A donor in an oblate valley and a parabolic well

The masses along x, y and z are 1, 1 and 0.5. In effective atomic units H = ½p_x² + ½p_y² + p_z² + 0.25z² − 1/r. Enclose E, the second level with L_z = m = 1 and even parity under z → −z, in the 3D continuum.

Bounds are rounded outwards (lower ones down, upper ones up), and each ε up to which W ≥ 0 is proved is rounded down. Gaps and percentages come from the printed numbers.

Without the attraction the spectrum starts at E₀ = 0.5, the zero-point energy of the well.

Lowering every inverse mass to 1 and dropping the harmonic term leaves a Coulomb level with n = 3, so E ≥ −1/(2·1·3²) ≥ −0.05556.

To prove E ≥ ε, show that H − ε has at most one negative eigenvalue. For a share t of the kinetic energy, write H − ε = [t(p² + λ²)/2 − 1/r] + W. The bracket is diagonal in the Sturmians, which are Coulomb functions with the common exponent λ and ⟨1/r⟩ = 1. Its entries are tλn − 1, with n = radial nodes + ℓ + 1, so only the first few are negative. W is a sum of squares ‖Xψ‖². Projecting each Xψ on a few Sturmians can only lower it, and leaves a finite matrix (Bazley–Fox).

Take t = 1, λ = 0.29 and ε = 0.20794, so that W = 0.5|p_z − ½iz|² + 0.125z² + 0.00001 in this sector, where |X|² means X†X. Drop the last term, which is positive. Let c₁ to c₈ be ψ's coefficients on (nℓ) = 2p, 3p, 4p, 4f, 5p, 5f, 6p, 6f. The bracket is nonnegative on all others, and on these it gives
  −0.42c₁² − 0.13c₂² + 0.16c₃² + 0.16c₄² + 0.45c₅² + 0.45c₆² + 0.74c₇² + 0.74c₈².
Projected on n ≤ 4, the term in |p_z − ½iz|² adds
  13.7069(c₁ − 1.61823c₂ + 1.08281c₃ + 2.31549c₄ − 0.279635c₅ − 0.847668c₆ + 0.0106309c₇ + 0.0278382c₈)²
  + 23.0853(c₂ − 2.02475c₃ − 1.20778c₄ + 1.46720c₅ + 2.53972c₆ − 0.364886c₇ − 0.955495c₈)².
The term in z² adds
  15.3758(c₁ − (3/2)c₂ + (3√10/10)c₃ + (8√15/15)c₄ − (√5/10)c₅ − (2√30/15)c₆)²
  + 26.9076(c₂ − (3√10/5)c₃ − 1.18034c₄ + (3√5/5)c₅ + 2.29522c₆ − (2√35/35)c₇ − (8√15/35)c₈)².
The sum has the diagonal 28.7, 120, 222, 210, 100, 309, 6.89, 42.9. Eliminating c₈ down to c₁ gives the pivots 42.9, 0.846, 21.3, 0.770, 18.4, 0.334, −0.021, 0.125. With only one negative pivot, E ≥ 0.20794.

Now every square is projected on n ≤ N + 1 and ℓ ≤ max ℓ + 1. The upper bound is Rayleigh–Ritz's on n ≤ N, with its own λ, and both are checked in interval arithmetic.
N | max ℓ | functions | λ | t | lower | upper | gap/binding | seconds, given λ
3 | 2 | 2 | 0.9 | 0.19 | 0.37 | 1.41 | 15 | 0.09
4 | 3 | 4 | 1 | 0.15 | 0.387 | 0.85 | 6.5 | 0.1
6 | 5 | 9 | 1 | 0.12 | 0.404 | 0.61 | 2.9 | 0.1
8 | 7 | 16 | 1 | 0.11 | 0.415 | 0.522 | 1.5 | 0.1
11 | 10 | 30 | 1.2 | 0.08 | 0.4222 | 0.481 | 0.82 | 0.09
15 | 14 | 56 | 1.2 | 0.075 | 0.4266 | 0.448 | 0.30 | 0.1
21 | 18 | 108 | 1.5 | 0.052 | 0.42794 | 0.4359 | 0.11 | 0.1
29 | 22 | 198 | 2 | 0.031 | 0.42824 | 0.4313 | 0.043 | 0.2
41 | 28 | 378 | 2.5 | 0.021 | 0.428331 | 0.42901 | 0.0095 | 0.5
56 | 36 | 684 | 3 | 0.015 | 0.428343 | 0.428431 | 0.0012 | 2
The binding energy obeys 0.071569 ≤ E₀ − E ≤ 0.071657, and relative gaps use its lower end. The earlier lower bounds fall short of the best upper one by 676% (heaviest mass) and 308% (the worked projection).

At N = 29 and ε = 0.42824, W = 0.4845(p_x² + p_y²) + 0.9845|p_z − ½iz|² + 0.003875z² + 0.00201. Without the term in p_x² + p_y², the bound is −0.44; without |p_z − ½iz|², the bound is 0.380; without z², the bound is 0.4244.

Keeping only the lowest angular momenta, at N = 29 and the same λ, with t searched afresh:
max ℓ | its weight in ψ at N = 56 (uncertified) | lower | upper
1 | 0.4222 | 0.31 | 1.18
3 | 0.2292 | 0.358 | 0.74
5 | 0.1512 | 0.387 | 0.59
7 | 0.0905 | 0.405 | 0.518
9 | 0.0506 | 0.4189 | 0.481

At N = 29 and λ = 2, a small t leaves more Sturmians with tλn < 1, and a large t makes W ≥ 0 fail sooner:
t | 1/(tλ) | W ≥ 0 is proved up to ε = | lower
0.003 | 167 | 0.49325 | none found
0.008 | 62.5 | 0.48200 | none found
0.02 | 25.0 | 0.45500 | 0.42826
0.031 | 16.1 | 0.43025 | 0.42824
0.061 | 8.20 | 0.36275 | 0.3627

The best Ritz function's moments (uncertified) are ⟨1/r⟩ ≈ 0.136, ⟨x² + y²⟩ ≈ 114, ⟨z²⟩ ≈ 0.993, ⟨p_x² + p_y²⟩ ≈ 0.128 and ⟨p_z²⟩ ≈ 0.252.

Other levels, bounded the same way:
sector | level | lower | upper | level − E ≥ | ≤
m = 0, even in z | 1 | −0.124664 | −0.124613 | −0.553095 | −0.552956
m = 2, even in z | 1 | 0.42308 | 0.42322 | −0.00536 | −0.00512
m = 1, even in z | 1 | 0.317113 | 0.317114 | −0.111318 | −0.111229

Varying the coefficient of z²:
coefficient of z² | E₀ | binding at least | at most
0.04 | 0.2 | 0.067531 | 0.067537
0.16 | 0.4 | 0.07047 | 0.07074
0.25 | 0.5 | 0.071569 | 0.071657